Carrying a lower bound's operators from one geometry to the next: 6 electrons in 5 orbitals of silylamine with its N–H4 bond stretched to 1.15 Å

Silylamine (H₅NSi, SMILES N[SiH3]), with its N–H4 bond stretched from 1.01 to 1.15 Å. Bond lengths in Å: Si–H7 1.46. We keep 6 electrons in 5 atom-centred combinations of RHF/6-31G* orbitals, and freeze the other 20. They are 1 = sp(Si→H7), 2 = s(H7), 3 = sp(N), 4 = sp(N→H4), 5 = s(H4).

Let a_p and b_p remove an up and a down electron from orbital p, and E_pq = a_p†a_q + b_p†b_q. Then H = Σ h_pq E_pq + ½ Σ (pq|rs) (E_pq E_rs − δ_qr E_ps) is defined by these rounded integrals, with h_pq = h_qp and (pq|rs) = (qp|rs) = (rs|pq). Any others are set to zero. That can drop small repulsion integrals, apart from their mean field, which we add to h. With that and the rounding, this H is only a model of the active space. Energies are in millihartree.
h11 = −1645, h22 = −1721, h33 = −2506, h44 = −2753, h55 = −1973, h12 = −319, h13 = −33, h14 = −22, h15 = 3, h23 = −7, h24 = −7, h25 = −4, h34 = −109, h35 = −46, h45 = −329
(11|11) = 476, (11|22) = 398, (11|33) = 264, (11|44) = 260, (11|55) = 202, (22|22) = 781, (22|33) = 209, (22|44) = 206, (22|55) = 179, (33|33) = 653, (33|44) = 628, (33|55) = 358, (44|44) = 877, (44|55) = 480, (55|55) = 774
(12|12) = 16, (13|13) = 3, (14|14) = 2, (34|34) = 55, (35|35) = 5, (45|45) = 14
(11|12) = 26, (11|13) = −10, (11|14) = −5, (11|15) = −4, (11|34) = −5, (22|12) = 17, (22|13) = −10, (22|14) = −5, (22|15) = −2, (22|23) = 7, (22|24) = 3, (33|12) = −8, (33|15) = −2, (33|23) = 8, (33|24) = 5, (33|34) = 29, (33|35) = 12, (33|45) = −17, (44|12) = −10, (44|13) = −2, (44|14) = −3, (44|15) = −3, (44|23) = 9, (44|24) = 8, (44|34) = 32, (44|35) = 4, (44|45) = −10, (55|12) = −2, (55|15) = −5, (55|23) = 3, (55|24) = 3, (55|25) = 2, (55|34) = 20, (55|35) = −12, (55|45) = 19
(12|13) = −2, (13|34) = −2, (14|34) = −2, (23|34) = 2, (24|34) = 2, (34|45) = 2

E₀ is the lowest energy of this finite-basis H for 6 electrons with total spin 0. ⟨H⟩ is linear in the moments γ_pq = ⟨E_pq⟩ and Γ(pq|rs) = ⟨E_pq E_rs⟩ − δ_qr γ_ps, the spin-free one- and two-electron reduced density matrices (RDMs). As H is real, we can take the state to be real, with γ_pq = γ_qp and Γ(pq|rs) = Γ(rs|pq) = Γ(qp|sr). Minimizing ⟨H⟩ over all values of the moments that meet a chosen set of necessary conditions is a semidefinite program, and gives a lower bound (the variational 2-RDM method, or bootstrap).

Our operators are the excitations E_pq, the triplet excitations M_pq = √6 b_p†a_q, the singlet pairs S_pq = b_q a_p + b_p a_q, the triplet pairs T_pq = √6 a_q a_p, the hole pairs S† and T†, and c_p = √2 a_p and c†. The square roots only clear fractions. Averaging a state over all directions of its spin leaves γ and Γ unchanged, so we always do so, for trial states too. Then γ and Γ determine the averages of our operators' products. Normal ordering gives
⟨E_pq†E_rs⟩ = δ_pr γ_qs + Γ(qp|rs)
⟨M_pq†M_rs⟩ = 3δ_pr γ_qs − Γ(qp|rs) − 2Γ(qs|rp)
⟨S_pq†S_rs⟩ = Γ(pr|qs) + Γ(ps|qr)
⟨T_pq†T_rs⟩ = Γ(pr|qs) − Γ(ps|qr)
For holes, add 2δ_pq w_rs + 2δ_rs w_pq − δ_ps w_rq − δ_rq w_ps to each Γ(pq|rs), where w = δ − γ.

The N-representability conditions that we impose are:
- Sum rules, two for the number of electrons and one for the total spin: Σ γ_pp = 6, Σ_r Γ(pq|rr) = 5γ_pq and Σ_r Γ(pr|rq) = −γ_pq.
- Box bounds: 0 ≤ γ_pp ≤ 2, 0 ≤ Γ(pp|qq) ≤ 4, and any other γ is within ±1 and Γ within ±2.
- ⟨A†A⟩ ≥ 0 for each single operator A above.
- The square O†O has ⟨O†O⟩ ≥ 0 for every real combination O of the operators in a chosen basis, so that their moment matrix ⟨A†B⟩ is positive semidefinite. It has a block for each type of operator, and the constant 1 counts as type E. Complete blocks give the P (S, T), Q (S†, T†) and G (E, M) conditions.

This H is small enough to diagonalize, so we do that first. To make a trial state, we take the main kets of the exact lowest state, and optimize and round their amplitudes. This trial state, which we don't normalize, gives an upper bound. In its kets, pq creates the singlet pair a_p†b_q† + a_q†b_p†, and pp creates a_p†b_p†.
ψ = 100|12 33 45⟩ + 100|22 33 44⟩ + 99|12 33 44⟩ + 99|22 33 45⟩ + 71|11 33 45⟩ + 69|11 33 44⟩ + 62|12 33 55⟩ + 60|22 33 55⟩ + 44|11 33 55⟩ − 12|11 23 44⟩ + 12|13 22 44⟩ − 10|11 23 45⟩ + 10|13 22 45⟩ − 5|11 23 55⟩ + 5|13 22 55⟩ − 4|11 24 33⟩ + 4|14 22 33⟩ − 3|11 25 33⟩ − 3|12 44 55⟩ + 3|15 22 33⟩ − 3|22 44 55⟩ − 2|22 34 55⟩ − |12 34 55⟩
Its energy is U ≈ −8989.810, and its correlation energy, counted from the determinant of its most occupied natural orbitals, is 30. The orbitals hold 0.87, 1.14, 1.99, 1.18 and 0.82 electrons. By the gap we mean U minus the lower bound, and by a gain or loss a rise or fall of the lower bound. We also solve with complete blocks beforehand, and use that bound and E₀ to judge our progress and decide when to stop.

We start from 47 operators, and add 7 by a quick search that, after each solve, takes the candidate with the highest estimated gain per operator. That gives this basis:
Complete blocks: c, c†
Block E: 1, E11, E12, E21, E22, E33, E34, E35, E42, E44, E45, E54, E55
Block M: M11, M12, M21, M22, M24, M31, M33, M44, M45, M54, M55
Block S: S11, S12, S15, S22, S33, S44, S45, S55
Block S†: S11†, S12†, S22†, S33†, S44†, S45†, S55†
Block T: T12, T45
Block T†: T12†, T23†, T45†
The bound is then −9103.2.

At each step we look for single operators or small groups that would rule out the current minimizer, and shortlist them, mainly by cheap estimates that use ψ. We try each candidate by solving again, and keep the one that raises the bound most per operator. Those that we show or work through are picked afterwards: the winner, and a sample that favours large gains and violations. Choices are made before rounding, and ties or very near ties are broken arbitrarily. Gains, losses and computed bounds follow from the rounded gaps, so a very small gain or loss shows as zero. Moments, matrix entries, weights and other diagnostics are each rounded from unrounded values, so they can disagree in the last digits, or show as zero when small. Numbers are computed in floating point unless they are called proved. Proved bounds are rounded outwards, and the windows between them come from the printed numbers, as do percentages. By the minimizer we mean the optimal moments, taken near their analytic centre if they aren't unique.

The dual solution is a certificate: it writes ⟨H⟩ as the bound plus nonnegative terms, such as weighted squares. A term's slack is its value in ψ, so the slacks add up to the gap and show where the bound, or ψ, falls short. In a tight certificate, an operator's square can therefore have a large weight only if the operator nearly annihilates ψ. A certificate's split into squares isn't unique, so squares that we quote in different places can come from different splits.

Step 1. The gap is 113.4. We try 50 candidates, and show 8.
Slack in each block or other part of the certificate, leaving out any that rounds to zero: box bounds 91, E 8, M 2, S 2, S† 1, c 6, c† 3.
(a) The minimizer has Γ(11|14) = 2 (0.01 in ψ; coefficient −10 in ⟨H⟩, counting every term with this moment), Γ(11|11) = 0.27, Γ(11|44) = 1.03 and Γ(14|41) = −0.53. For O = S11 − S14,
⟨O†O⟩ = 2Γ(11|11) + [Γ(11|44) + Γ(14|41)] − 4Γ(11|14) = 0.54 + 0.50 − 8.00 = −6.96, against 1.1 in ψ.
Adding S14 would constrain Γ(13|43), Γ(11|14) and Γ(15|44), whose box-bound terms have slack 8 + 8 + 4 = 20. It gains 15.3.
(b) The minimizer has Γ(14|44) = −1.71 (0.01 in ψ; coefficient −6 in ⟨H⟩), γ11 = 0.88, γ14 = 0.17, γ44 = 1.19 and Γ(44|44) = 0.60. For O = M14 + 0.7 M11 − 0.7 M44,
⟨O†O⟩ = [3γ44 − 2Γ(11|44) − Γ(14|41)] + 0.49[3γ11 − 3Γ(11|11)] + 0.49[3γ44 − 3Γ(44|44)] + 1.4[3γ14 − 3Γ(11|14)] + 4.2Γ(14|44) + 0.98[Γ(11|44) + 2Γ(14|41)] = 2.04 + 0.90 + 0.87 − 7.69 − 7.18 − 0.03 = −11.09, against 3.8 in ψ.
Adding M14 would constrain Γ(11|14), Γ(14|33), Γ(15|54) and Γ(15|44), whose box-bound terms have slack 8 + 4 + 4 + 4 = 20. It gains 12.4.
(c) The minimizer has Γ(23|43) = −2 (0.00 in ψ; coefficient 4 in ⟨H⟩), γ33 = 1.98, Γ(23|32) = −1.11 and Γ(34|43) = −1.17. For O = E34 + 0.8 E23,
⟨O†O⟩ = [γ44 + Γ(34|43)] + 0.64[γ33 + Γ(23|32)] + 1.6Γ(23|43) = 0.02 + 0.56 − 3.20 = −2.62, against 0.56 in ψ.
Adding E23 would constrain Γ(23|55), Γ(23|44), Γ(23|43) and Γ(23|33), whose box-bound terms have slack 12 + 11 + 8 + 4 = 35. It gains 29.2.
Gains from other candidates: E41 → 27.2; M32 → 18.4; M34 → 21.6; S25 → 8.8; S24† → 10.1.
We keep E23, which moves an electron from sp(N) to s(H7).

Step 2. The gap is 84.2. We try 49 candidates, and show 14.
Slack by part: box bounds 56, E 14, M 2, S 2, S† 1, c 6, c† 3.
(a) The minimizer has Γ(25|44) = 0.27 (−0.01 in ψ; coefficient 0 in ⟨H⟩) and γ25 = −0.13 (−0.02 in ψ; coefficient −8 in ⟨H⟩). For A = M45, B = M42 and C = M55,
⟨A†A⟩ = 3γ55 − 2Γ(44|55) − Γ(45|54) = 0.67
⟨A†B⟩ = 3γ25 − Γ(24|45) − 2Γ(25|44) = −0.75, ⟨B†B⟩ = 3γ22 − 2Γ(22|44) − Γ(24|42) = 1.32
⟨A†C⟩ = −3Γ(45|55) = −1.09, ⟨B†C⟩ = −Γ(24|55) − 2Γ(25|54) = −0.50, ⟨C†C⟩ = 3γ55 − 3Γ(55|55) = 1.78
So O = A + 0.6B + 0.6C has ⟨O†O⟩ = −0.78, against 0.50 in ψ.
Adding M42 gains 3.9.
(b) The minimizer has Γ(11|14) = 2 (0.01 in ψ; coefficient −10 in ⟨H⟩), Γ(14|44) = −1.73 (0.01 in ψ; coefficient −6 in ⟨H⟩), γ11 = 0.88, γ14 = 0.16, γ44 = 1.19, Γ(11|11) = 0.27, Γ(11|44) = 1.03, Γ(14|41) = −0.54 and Γ(44|44) = 0.60. For O = M14 + 0.7 M11 − 0.7 M44,
⟨O†O⟩ = [3γ44 − 2Γ(11|44) − Γ(14|41)] + 0.49[3γ11 − 3Γ(11|11)] + 0.49[3γ44 − 3Γ(44|44)] + 1.4[3γ14 − 3Γ(11|14)] + 4.2Γ(14|44) + 0.98[Γ(11|44) + 2Γ(14|41)] = 2.05 + 0.90 + 0.87 − 7.73 − 7.27 − 0.05 = −11.23, against 3.8 in ψ.
Adding M14 would constrain Γ(11|14), Γ(14|33), Γ(15|54) and Γ(15|44), whose box-bound terms have slack 8 + 4 + 4 + 4 = 20. It gains 12.4.
(c) The minimizer has Γ(14|34) = 2 (0.00 in ψ; coefficient −4 in ⟨H⟩) and Γ(34|43) = −1.17. For O = E34 − 0.9 E41,
⟨O†O⟩ = [γ44 + Γ(34|43)] + 0.81[γ11 + Γ(14|41)] − 1.8Γ(14|34) = 0.02 + 0.28 − 3.60 = −3.30, against 0.30 in ψ.
Adding E41 would constrain Γ(14|34), Γ(11|14) and Γ(14|33), whose box-bound terms have slack 8 + 8 + 4 = 20. It gains 27.2.
Gains from other candidates: E14 → 20.4; M15 → 1.3; M25 → 8.6; M35 → 1.7; M41 → 14.2; M43 → 10.1; S14 → 15.3; S35 → 3.9; S14† → 16.4; S15† → 1.1; T14 → 0.0.
We keep E41, which moves an electron from sp(Si→H7) to sp(N→H4). The operator E41 − 0.9 E42 takes an electron from the antibonding combination of sp(Si→H7) and s(H7), φ1 − 0.9φ2 (where φ_p is orbital p), which holds only 0.03 electrons. So its square averages to only 0.022 in ψ, against 0.36 for E41 alone. The new certificate has E41 in the square of E41 − 0.75 E22 − 0.73 E42 − 0.27 E11 + …, with weight 11, and its cross terms with E41 supply −6.0 of the coefficient −10 of Γ(11|14) in ⟨H⟩.

In tables, O combines the new operators, and perhaps some already in the basis, so that its square has a negative average at the minimizer.

Steps 3 to 13, showing only what we keep:
step | gap | add | O | ⟨O†O⟩ | in ψ | gain
3 | 57.0 | E13 | E34 − 0.8 E13 | −2.5 | 0.74 | 16.9
4 | 40.1 | E25 | E35 − 0.9 E25 | −3.3 | 0.22 | 15.7
5 | 24.42 | E14 | E35 + 0.7 E14 + 0.7 E25 | −0.43 | 0.031 | 6.50
6 | 17.92 | E15 | E15 − 0.9 E44 + 0.5 E33 | −3.6 | 0.79 | 6.41
7 | 11.51 | M34 | M34 − 0.6 M45 − 0.4 M55 − 0.3 M24 | −0.45 | 0.060 | 3.14
8 | 8.37 | E32 | E32 − 0.7 E14 + 0.6 E15 | −0.36 | 0.060 | 2.20
9 | 6.17 | T25† | T45† − 0.1 T25† | −0.027 | 0.0056 | 1.43
10 | 4.74 | E43 | E32 − 0.6 E41 + 0.5 E42 + 0.2 E43 + 0.14 E12 | −0.018 | 0.023 | 0.98
11 | 3.76 | E53 | E32 + 0.6 E43 + 0.5 E53 + 0.1 E12 + 0.1 E42 | −0.047 | 0.023 | 1.00
12 | 2.759 | E31 | E31 − E35 | −0.090 | 0.022 | 0.726
13 | 2.033 | E51 | E41 + 0.9 E51 + 0.8 E34 − 0.7 E11 + 0.6 E12 | −0.11 | 0.058 | 0.487

With 13 operators added, the gap is 1.546. We stop here, and accept this gap against the 0.441 that complete blocks would leave. We try removing each operator in turn, and drop 24 that add little. We keep these, with a gap of 1.568:
Block E: all but E24, E33 and E52
Block M: M11, M12, M21, M22, M24, M31, M34, M44, M45, M54, M55
Block S†: S11†, S12†, S22†, S33†, S44†, S45†, S55†
Block T†: T25†, T45†

The sum-of-squares certificate for the conditions that we chose, rounded to rational numbers and verified in exact arithmetic, proves E₀ ≥ −8991.378. These are some of its main squares:
weight | operator | slack
324 | E22 + 0.53 E11 − 0.26 E44 − 1.33 + … | 0.11
304 | E55 + 0.57 E45 − 0.37 E54 − 0.82 + … | 0.18
145 | S12† + 0.8 S22† + 0.44 S11† + … | 0.02
44 | M22 + 0.97 M12 + 0.51 M21 + 0.4 M11 + … | 0.09
The sum E11 + E22 counts the electrons in sp(Si→H7) and s(H7) together, and that number fluctuates much less than its parts: its variance is 0.013 in ψ, against 0.41 for E22 alone.
The operator E55 − 0.8 E54 takes an electron from the antibonding combination of s(H4) and sp(N→H4), φ5 − 0.8φ4, which holds only 0.03 electrons. So its square averages to only 0.067 in ψ, against 1.0 for E55 alone.
The operator S12† + 0.9 S11† puts an electron into the bonding combination of s(H7) and sp(Si→H7), φ2 + 0.9φ1, which already holds 1.98 electrons. So its square averages to only 0.013 in ψ, against 1.1 for S12† alone.

With the trial state, we have proved −8991.378 ≤ E₀ ≤ −8989.810, a window of 1.568, or 5.2% of ψ's correlation energy. Our earlier diagonalization gave E₀ ≈ −8990.086, so the lower bound is off by 1.292 and the upper by 0.276.

The next geometry: 6 electrons in 5 orbitals of silylamine with its N–H4 bond stretched to 1.55 Å. We number each geometry's orbitals to match the last as well as we can, by their names, integrals and mean-field density, and carry each operator over by those numbers. H now has these integrals:
h11 = −1626, h22 = −1709, h33 = −2454, h44 = −2515, h55 = −1769, h12 = −321, h13 = −39, h14 = −16, h15 = 1, h23 = −7, h24 = −3, h34 = −92, h35 = −35, h45 = −138
(11|11) = 477, (11|22) = 398, (11|33) = 263, (11|44) = 260, (11|55) = 186, (22|22) = 782, (22|33) = 210, (22|44) = 205, (22|55) = 169, (33|33) = 676, (33|44) = 607, (33|55) = 302, (44|44) = 759, (44|55) = 374, (55|55) = 698
(12|12) = 16, (13|13) = 3, (14|14) = 2, (34|34) = 51, (35|35) = 2, (45|45) = 10
(11|12) = 26, (11|13) = −10, (11|14) = −7, (11|15) = −6, (11|34) = −6, (22|12) = 18, (22|13) = −10, (22|14) = −6, (22|15) = −4, (22|23) = 7, (22|24) = 2, (33|12) = −8, (33|23) = 10, (33|24) = 5, (33|34) = 22, (33|35) = 6, (33|45) = −21, (44|12) = −10, (44|23) = 8, (44|24) = 6, (44|34) = 31, (44|35) = 3, (44|45) = −22, (55|15) = −2, (55|23) = 2, (55|24) = 2, (55|25) = 2, (55|34) = 24, (55|35) = −4, (55|45) = −5
(12|13) = −2, (13|34) = −2, (14|34) = −2, (23|34) = 2, (24|34) = 2, (34|35) = −2

As before, we first diagonalize H, solve with complete blocks, and make a trial state:
ψ = 200|12 33 45⟩ + 197|22 33 45⟩ + 152|22 33 44⟩ + 151|12 33 44⟩ + 143|11 33 45⟩ + 108|12 33 55⟩ + 105|11 33 44⟩ + 103|22 33 55⟩ + 79|11 33 55⟩ − 23|11 23 45⟩ + 23|13 22 45⟩ + 20|13 22 44⟩ − 19|11 23 44⟩ − 9|11 23 55⟩ + 9|13 22 55⟩ − 8|11 25 33⟩ − 8|12 44 55⟩ + 8|15 22 33⟩ − 7|11 24 33⟩ + 7|14 22 33⟩ − 7|22 44 55⟩ − 6|11 44 55⟩ − 4|12 34 55⟩ − 4|22 34 55⟩ − 3|11 34 55⟩ − 2|11 25 34⟩ + 2|15 22 34⟩ − |12 35 44⟩
Its energy is U ≈ −8338.550, and its correlation energy, counted from the determinant of its most occupied natural orbitals, is 49. The orbitals hold 0.88, 1.14, 1.98, 1.10 and 0.90 electrons.

With the same 43 operators, the bound is −8341.018 and the gap is 2.468. This is what removing some of them would lose, for the last H and for this one:
operator | loss before | loss now
1 | 4.06 | 15.34
E31 | 1.325 | 2.81
E35 | 2.21 | 2.78
E43 | 1.48 | 1.63
E45 | 6.21 | 6.97
E54 | 3.91 | 5.09
M44 | 0.379 | 0.381
M55 | 0.252 | 0.288
S44† | 0.860 | 2.41

Step 1. The gap is 2.468. We try 38 candidates.
Slack by part: single operators 0.04, E 1.92, M 0.33, S† 0.15, T† 0.03.
Terms with most slack, taking at most one from each block: the square of E55 − 0.47 E11 + 0.29 E45 − 0.73 + … with weight 127 has 0.5; the square of M45 − 0.56 M44 + 0.52 M12 − 0.4 M11 + … with weight 26 has 0.19; the square of S33† + 0.21 S44† + 0.1 S12† + 0.08 S22† + … with weight 73 has 0.12.
The off-diagonal moments that lower the minimizer's energy most, relative to ψ, are γ34 = 0.000 (−0.008 in ψ; coefficient −184 in ⟨H⟩), Γ(34|34) = −0.027 (−0.014 in ψ; coefficient 51 in ⟨H⟩) and γ14 = 0.043 (0.026 in ψ; coefficient −32 in ⟨H⟩).
As a check, we then solve for each operator not yet in block E, with these gains: E24 → 0.296; E33 → 0.000; E52 → 0.724.
And for each not yet in block M: M13 → 0.303; M14 → 0.184; M15 → 0.253; M23 → 0.262; M25 → 0.345; M32 → 0.048; M33 → 0.000; M35 → 0.324; M41 → 0.033; M42 → 0.286; M43 → 0.077; M51 → 0.196; M52 → 0.294; M53 → 0.036.
And for each not yet in block S†: S13† → 0.041; S14† → 0.055; S15† → 0.115; S23† → 0.006; S24† → 0.299; S25† → 0.169; S34† → 0.090; S35† → 0.170.
And for each not yet in block T†: T12† → 0.013; T13† → 0.001; T14† → 0.067; T15† → 0.123; T23† → 0.004; T24† → 0.124; T34† → 0.105; T35† → 0.002.
The best of these is also the best of our candidates. We keep E52, which moves an electron from s(H7) to s(H4). The operator E52 − 1.1 E51 takes an electron from the antibonding combination of s(H7) and sp(Si→H7), φ2 − 1.1φ1, which holds only 0.03 electrons. So its square averages to only 0.039 in ψ, against 0.63 for E52 alone. The new certificate has E52 in the square of E32 + 0.6 E52 + 0.54 E41 − 0.51 E51 + 0.26 E55 + …, with weight 8.8, and its cross terms with E52 supply 2.8 of the coefficient 4 of Γ(25|55) in ⟨H⟩.

If a square averages to −v at the minimizer, forcing it up to zero should raise the bound by about kv²/2, where k is its stiffness. A new operator often gains more than that, since it allows other squares too. One extra solve gives the stiffness of every square: 1/k = gᵀ(∇²Φ)⁻¹g, where g is the gradient of that average with respect to the independent moments, and Φ = −μ Σ log det is the interior-point solver's barrier, summed over the blocks and scalar inequalities, at the central path's point with μ = gap/200. These estimates can be a poor guide, so we leave them out at steps where box bounds account for much of the gap.

Step 2. The gap is 1.744. We try 37 candidates, and show 10.
Slack by part: E 1.32, M 0.28, S† 0.11, T† 0.03.
Terms with most slack: the square of E55 + 0.57 E41 − 0.48 E42 − 0.58 + … with weight 36 has 0.37; the square of M45 − 0.65 M44 − 0.41 M54 − 0.36 M11 + … with weight 28 has 0.16.
(a) The minimizer has γ55 = 0.904 (0.900 in ψ) and γ35 = 0.006 (0.010 in ψ; coefficient −70 in ⟨H⟩). For A = T45† and B = T34†,
⟨A†A⟩ = 6 − 3γ44 − 3γ55 + Γ(44|55) − Γ(45|54) = 0.0025
⟨A†B⟩ = 3γ35 + Γ(34|45) − Γ(35|44) = −0.0096, ⟨B†B⟩ = 6 − 3γ33 − 3γ44 + Γ(33|44) − Γ(34|43) = 0.020
So O = A + 0.4B has ⟨O†O⟩ = −0.0020, against 0.00084 in ψ.
Adding T34† would give the enlarged matrix the lowest eigenvalue −0.0018, whose eigenvector's square has stiffness 2500, which suggests a gain of 0.004. It gains 0.010.
(b) The minimizer has Γ(11|12) = 0.4085 (0.4109 in ψ; coefficient 52 in ⟨H⟩) and Γ(11|22) = 0.601 (0.596 in ψ). For A = M11, B = M12, C = M34 and D = M13,
⟨A†A⟩ = 3γ11 − 3Γ(11|11) = 1.7285
⟨A†B⟩ = 3γ12 − 3Γ(11|12) = 1.6757, ⟨B†B⟩ = 3γ22 − 2Γ(11|22) − Γ(12|21) = 1.6641
⟨A†C⟩ = −Γ(11|34) − 2Γ(13|41) = −0.021, ⟨B†C⟩ = −Γ(12|43) − 2Γ(13|42) = 0.002, ⟨C†C⟩ = 3γ44 − 2Γ(33|44) − Γ(34|43) = 0.049
⟨A†D⟩ = 3γ13 − 3Γ(11|13) = 0.193, ⟨B†D⟩ = 3γ23 − 2Γ(11|23) − Γ(12|31) = −0.196, ⟨C†D⟩ = −3Γ(13|43) = −0.05, ⟨D†D⟩ = 3γ33 − 2Γ(11|33) − Γ(13|31) = 3.35
So O = A − B + 0.3C − 0.1D has ⟨O†O⟩ = −0.0095, against 0.0023 in ψ.
Adding M13 would give eigenvalue −0.013 and stiffness 2400, so we expect 0.20. It gains 0.220.
Gains from other candidates: M14 → 0.046; M23 → 0.188; M32 → 0.111; M42 → 0.052; S25† → 0.043; T12, T15 and T23 → 0.037; T12† → 0.001; T15† → 0.063.
We keep M13, which moves an electron from sp(N) to sp(Si→H7) and flips its spin.

With 2 operators added, the gap is 1.524. We stop here, and accept this gap against the 0.380 that complete blocks would leave. We try removing each operator in turn, but drop none.

The sum-of-squares certificate for the conditions that we chose, rounded to rational numbers and verified in exact arithmetic, proves E₀ ≥ −8340.074. These are some of its main squares:
weight | operator | slack
383 | E11 + 0.61 E22 − 0.22 E44 − 1.46 + … | 0.15
246 | E55 + 0.43 E45 − 0.31 E54 − 1.06 + … | 0.25
211 | E22 − 0.5 E21 + 0.35 E12 − 0.88 + … | 0.08
61 | M11 + 0.54 M21 − 0.4 M12 + 0.23 M22 + … | 0.05
The sum E11 + E22 counts the electrons in sp(Si→H7) and s(H7) together, and that number fluctuates much less than its parts: its variance is 0.015 in ψ, against 0.41 for E11 alone.

With the trial state, we have proved −8340.074 ≤ E₀ ≤ −8338.550, a window of 1.524, or 3.1% of ψ's correlation energy. Our earlier diagonalization gave E₀ ≈ −8338.662, so the lower bound is off by 1.412 and the upper by 0.112.

The next geometry: 6 electrons in 5 orbitals of silylamine with its N–H4 bond stretched to 2.15 Å. The orbitals are now 1 = sp(Si→H7), 2 = s(H7), 3 = sp(N), 4 = p(N→H4), 5 = s(H4). H now has these integrals:
h11 = −1600, h22 = −1692, h33 = −2424, h44 = −2335, h55 = −1532, h12 = −323, h13 = −42, h14 = −9, h15 = 9, h23 = −6, h24 = 1, h25 = 3, h34 = −60, h35 = −16, h45 = −34
(11|11) = 477, (11|22) = 399, (11|33) = 261, (11|44) = 259, (11|55) = 164, (22|22) = 783, (22|33) = 210, (22|44) = 204, (22|55) = 154, (33|33) = 706, (33|44) = 595, (33|55) = 245, (44|44) = 680, (44|55) = 279, (55|55) = 624
(12|12) = 16, (13|13) = 3, (14|14) = 2, (34|34) = 53, (45|45) = 7
(11|12) = 26, (11|13) = −12, (11|14) = −6, (11|15) = −7, (11|34) = −6, (22|12) = 18, (22|13) = −12, (22|14) = −5, (22|15) = −5, (22|23) = 7, (22|34) = −2, (33|12) = −7, (33|15) = −2, (33|23) = 12, (33|24) = 4, (33|34) = 12, (33|45) = −22, (44|12) = −9, (44|23) = 8, (44|24) = 5, (44|34) = 22, (44|45) = −24, (55|14) = 2, (55|23) = 2, (55|25) = 3, (55|34) = 22, (55|45) = −18
(12|13) = −2, (23|34) = 2, (24|34) = 2, (34|35) = −3

As before, we first diagonalize H, solve with complete blocks, and make a trial state:
ψ = 100|12 33 45⟩ + 98|22 33 45⟩ + 72|11 33 45⟩ + 45|22 33 44⟩ + 44|12 33 44⟩ + 41|12 33 55⟩ + 38|22 33 55⟩ + 31|11 33 44⟩ + 30|11 33 55⟩ − 12|11 23 45⟩ + 12|13 22 45⟩ + 7|13 22 44⟩ − 6|11 23 44⟩ − 4|11 23 55⟩ − 4|12 35 44⟩ − 4|12 44 55⟩ − 4|22 44 55⟩ − 3|11 25 33⟩ − 3|11 35 44⟩ − 3|11 44 55⟩ + 3|13 22 55⟩ + 3|15 22 33⟩ − 3|22 35 44⟩ − 2|11 24 33⟩ + 2|14 22 33⟩ − |12 34 55⟩ − |22 34 55⟩
Its energy is U ≈ −7898.316, and its correlation energy, counted from the determinant of its most occupied natural orbitals, is 87. The orbitals hold 0.88, 1.13, 1.98, 1.02 and 0.99 electrons.

With the same 45 operators, the bound is −7900.862 and the gap is 2.546. This is what removing some of them would lose, for the last H and for this one:
operator | loss before | loss now
1 | 12.09 | 26.92
E22 | 162.7 | 185.1
E45 | 6.43 | 7.94
E51 | 0.644 | 0.291
M31 | 0.096 | 0.083
M45 | 0.595 | 0.177
M55 | 0.066 | 0.090

Step 1. The gap is 2.546. We try 36 candidates, and show 8.
Slack by part: single operators 0.27, E 1.85, M 0.27, S† 0.14, T† 0.02.
Off the diagonal, the energy is lowered most by γ13 = 0.147 (0.134 in ψ; coefficient −84 in ⟨H⟩), Γ(34|55) = 0.010 (0.024 in ψ; coefficient 44 in ⟨H⟩) and γ35 = 0.011 (−0.007 in ψ; coefficient −32 in ⟨H⟩).
add | lowest eigenvector of the enlarged matrix | eigenvalue −v | eigenvector's square in ψ | k | kv²/2 | gain
M14 | 0.4 M11 − 0.4 M24 − 0.4 M14 + 0.4 M22 + … | −0.030 | 0.0068 | 46 | 0.021 | 0.125
M15 | 0.8 M45 − 0.5 M22 − 0.2 M11 + 0.09 M15 + … | −0.0075 | 0.0049 | 1200 | 0.034 | 0.089
M25, M35 | 0.7 M35 − 0.6 M54 − 0.2 M25 + 0.2 M55 + … | −0.10 | 0.014 | 26 | 0.13 | 0.376
M32 | 0.7 M32 − 0.5 M45 + 0.4 M54 + 0.2 M44 + … | −0.081 | 0.0054 | 24 | 0.079 | 0.197
S13† | 0.7 S13† + 0.6 S55† + 0.3 S45† + 0.2 S44† + … | −0.073 | 0.0067 | 34 | 0.091 | 0.217
S23† | 0.7 S23† + 0.6 S55† + 0.3 S45† + 0.2 S44† + … | −0.084 | 0.0066 | 27 | 0.10 | 0.122
S34† | 0.7 S34† + 0.6 S55† + 0.2 S45† − 0.2 S22† + … | −0.058 | 0.0033 | 36 | 0.061 | 0.128
T12† | 0.7 T45† + 0.7 T12† + … | −0.024 | 0.0001 | 82 | 0.024 | 0.015
We keep S13†, which puts a singlet pair into sp(Si→H7) and sp(N). To see why S13† and S12† go together, note that S13†|13 22 45⟩ = S12†|12 33 45⟩. These kets have amplitudes 12 and 100 in ψ, so they cancel in S13† − 0.12 S12†. Its square averages to 0.0018 in ψ, against 0.018 for S13† alone. The new certificate has S13† in the square of S33† + 0.35 S13† − 0.04 S12† + 0.04 S44† + …, with weight 28, and its cross terms with S13† supply −40 of the coefficient −84 of γ13 in ⟨H⟩.

Step 2. The gap is 2.329. We try 33 candidates, and show 12.
Terms with most slack: the square of E22 + 0.99 E11 + 0.41 E31 − 2.38 + … with weight 162 has 0.5; the square of S34† with weight 39 has 0.30; the square of S33† + 0.23 S44† + 0.12 S13† + 0.07 S12† + … with weight 70 has 0.12.
(a) The minimizer has Γ(25|45) = 0.029 (−0.004 in ψ; coefficient 0 in ⟨H⟩) and Γ(13|44) = 0.163 (0.141 in ψ; coefficient 0 in ⟨H⟩). For A = S34†, B = S24†, C = S14† and D = S55†,
⟨A†A⟩ = 2 − γ33 − γ44 + Γ(33|44) + Γ(34|43) = 0
⟨A†B⟩ = −γ23 + Γ(23|44) + Γ(24|43) = 0.046, ⟨B†B⟩ = 2 − γ22 − γ44 + Γ(22|44) + Γ(24|42) = 0.433
⟨A†C⟩ = −γ13 + Γ(13|44) + Γ(14|43) = −0.041, ⟨B†C⟩ = −γ12 + Γ(12|44) + Γ(14|42) = −0.484, ⟨C†C⟩ = 2 − γ11 − γ44 + Γ(11|44) + Γ(14|41) = 0.543
⟨A†D⟩ = 2Γ(35|45) = −0.027, ⟨B†D⟩ = 2Γ(25|45) = 0.059, ⟨C†D⟩ = 2Γ(15|45) = 0.017, ⟨D†D⟩ = 4 − 4γ55 + 2Γ(55|55) = 0.33
So O = A − 0.8B − 0.7C + 0.3D has ⟨O†O⟩ = −0.037, against 0.050 in ψ.
Adding S14†, S24† and S34† would give eigenvalue −0.082 and stiffness 27, so we expect 0.091. They gain 0.562, and separately they gain 0.066, 0.119 and 0.117.
(b) The minimizer has Γ(24|53) = 0.059 (0.036 in ψ; coefficient 0 in ⟨H⟩). For A = E24, B = E35 and C = E14,
⟨A†A⟩ = γ44 + Γ(24|42) = 0.445
⟨A†B⟩ = Γ(24|53) = 0.0593, ⟨B†B⟩ = γ55 + Γ(35|53) = 0.030
⟨A†C⟩ = Γ(14|42) = −0.4941, ⟨B†C⟩ = Γ(14|53) = −0.0377, ⟨C†C⟩ = γ44 + Γ(14|41) = 0.570
So O = A − 0.9B + 0.8C has ⟨O†O⟩ = −0.0089, against 0.021 in ψ.
Adding E24 would give eigenvalue −0.035 and stiffness 73, so we expect 0.045. It gains 0.161.
Gains from other candidates: M15, M25 and M35 → 0.401; M25 → 0.084; M32 → 0.154; M35 → 0.125; M41 → 0.040; M52 → 0.047; M53 → 0.024; S35† → 0.018; T13† → 0.018; T23† → 0.020.
We keep S14†, S24† and S34†. The operator S14† + 1.1 S24† puts an electron into the bonding combination of sp(Si→H7) and s(H7), φ1 + 1.1φ2, which already holds 1.98 electrons. So its square averages to only 0.017 in ψ, against 0.55 for S14† alone. The new certificate has S14† in the square of S34† + 0.25 S22† − 0.22 S33† + 0.12 S14† + 0.05 S24† + …, with weight 46.

With 4 operators added, the gap is 1.767. We stop here, and accept this gap against the 0.621 that complete blocks would leave. We try removing each operator in turn, and drop M44, which adds little. The gap is then 1.791.

The sum-of-squares certificate for the conditions that we chose, rounded to rational numbers and verified in exact arithmetic, proves E₀ ≥ −7900.108. These are some of its main squares:
weight | operator | slack
463 | E22 + 0.5 E11 − 0.25 E21 − 1.59 + … | 0.27
290 | E11 + 0.48 E21 − 0.36 E12 − 1 + … | 0.13
75 | M11 + 0.46 M22 + 0.37 M21 − 0.28 M12 + … | 0.09
30 | M22 + 0.65 M12 − 0.52 M21 − 0.27 M54 + … | 0.05

With the trial state, we have proved −7900.108 ≤ E₀ ≤ −7898.315, a window of 1.793, or 2.1% of ψ's correlation energy. Our earlier diagonalization gave E₀ ≈ −7898.627, so the lower bound is off by 1.481 and the upper by 0.312.

Here is a summary, with the gap that each H has if we give it the final basis, or complete blocks:
N–H4 in Å | gap at first | added | dropped | kept | gap then | with the final basis | with complete blocks
1.15 | 113.4 | 13 | 24 | 43 | 1.568 | 0.972 | 0.441
1.55 | 2.468 | 2 | 0 | 45 | 1.524 | 1.106 | 0.380
2.15 | 2.546 | 4 | 1 | 48 | 1.791 | 1.791 | 0.621